Three pairs in 10 levels with a shell gap, with constant pairing

A grain has 10 twofold levels at ε₁, …, ε₁₀ = 0, 1, 2, 4, 5, 6, 7, 8, 9, 10. With b_i† creating a pair in level i and n_i = b_i†b_i = 0 or 1, H = Σ 2ε_i n_i − Σ G_ij b_i†b_j, where G_ij = 0.5 for all i and j. Bound the lowest energy E of 6 electrons that are all paired (120 states).

Bounds are rounded outwards (lower ones down, upper ones up). Gaps come from the printed numbers.

The best single filling of three levels gives E ≤ 6 − 1.5 = 4.5. Second-order perturbation theory lowers that by 0.5²/4 + 0.5²/6 + 0.5²/6 + 0.5²/8 + … (21 terms) ≈ 0.518, to 3.982, which the bounds below show to be over E. ⟨H⟩ is linear in the positive matrix P_ij = ⟨b_i†b_j⟩ of trace 3, and a single pair's energies are ≥ −1.04, 1.41, 3.53, 7.36, …, so E ≥ 3·(−1.04) = −3.12. Yang's cap of 3·8/10 = 12/5 on P's eigenvalues gives E ≥ (12/5)·(−1.04) + (3/5)·1.41 ≥ −1.65.

Projected BCS gives E ≤ 3.665 and diagonalization gives E ≤ 3.647, a gain of 0.853 on the single filling, and gaps are shares of that. Minimizing ⟨H⟩ under more and more conditions that every state obeys (⪰ 0 marks a Gram matrix) gives lower bounds:
(1) P ⪰ 0, ⟨n_i⟩ ≤ 1 and Σ⟨n_i⟩ = 3 (55 moments, 20 ms): E ≥ −0.625, gap 501%. This optimum has |P(1,2)| = 1.00, above √((1 − ⟨n₁⟩)(1 − ⟨n₂⟩)) = √((1 − 1.00)(1 − 1.00)), which (2) forbids.
(2) Holes, ⟨b_i b_j†⟩ ⪰ 0 (55 moments, 20 ms): E ≥ 3.580, gap 7.9%.
(3) Positive density matrices for all 45 sets of two levels (100 moments, 0.1 s): E ≥ 3.580, no gain to these digits.
(4) ⟨n_i n_j⟩ ⪰ 0 and Σ_j ⟨n_i n_j⟩ = 3⟨n_i⟩ (100 moments, 0.1 s): E ≥ 3.621, gap 3.0%.
(5) The 20 matrices ⟨m b_i†b_j + (1 − m) b_j b_i†⟩ ⪰ 0, with m = n_k or 1 − n_k and i, j ≠ k (100 moments, 0.1 s): E ≥ 3.621, no gain to these digits.
(6) Both halves of (5) separately, with Σ_(k≠i,j) ⟨n_k b_i†b_j⟩ = 2 P_ij for i ≠ j (460 moments, 0.4 s): E ≥ 3.631, gap 1.9%.
At (5), dropping (2) gives 3.614, (3) gives 3.580 and (4) gives 3.581.

Some of the moments at some of these optima (uncertified), beside the trial states':
optimum | (1) | (2) | (4) | (6) | projected BCS | diagonalization
⟨n₁⟩ | 1.00 | 0.96 | 0.97 | 0.97 | 0.97 | 0.97
⟨n₂⟩ | 1.00 | 0.94 | 0.95 | 0.95 | 0.95 | 0.95
⟨n₃⟩ | 0.72 | 0.89 | 0.91 | 0.91 | 0.92 | 0.91
⟨n₄⟩ | 0.10 | 0.09 | 0.07 | 0.07 | 0.06 | 0.07
⟨n₅⟩ | 0.06 | 0.04 | 0.04 | 0.04 | 0.03 | 0.03
⟨n₆⟩ | 0.04 | 0.03 | 0.02 | 0.02 | 0.02 | 0.02
⟨n₇⟩ | 0.03 | 0.02 | 0.02 | 0.02 | 0.01 | 0.01
⟨n₁₀⟩ | 0.01 | 0.01 | 0.01 | 0.01 | 0.01 | 0.01
P(3,1) | 0.85 | 0.06 | 0.05 | 0.05 | 0.05 | 0.05
P(3,2) | 0.85 | 0.08 | 0.06 | 0.06 | 0.06 | 0.06
P(3,4) | 0.27 | 0.22 | 0.21 | 0.20 | 0.17 | 0.19
P(3,5) | 0.21 | 0.15 | 0.14 | 0.14 | 0.13 | 0.13
P(3,10) | 0.10 | 0.06 | 0.05 | 0.05 | 0.05 | 0.05
P's top eigenvalue | 3.00 | 1.26 | 1.20 | 1.20 | 1.18 | 1.19

So E is 3.631 to 3.647, with the lower bound from step (6), whose own certificate isn't printed. Other sectors are bounded by separate runs of step (6) and of the trial states. With levels 3 and 4 blocked by single electrons (energy 2 + 4) and two pairs in the rest, the total is 6.703 to 6.704. Breaking that pair changes the energy by 3.056 to 3.073, against 2 without interaction. With levels 2 and 4 blocked by single electrons (energy 1 + 4) and two pairs in the rest, the total is 7.655 to 7.656. Breaking that pair changes the energy by 4.008 to 4.025, against 3 without interaction.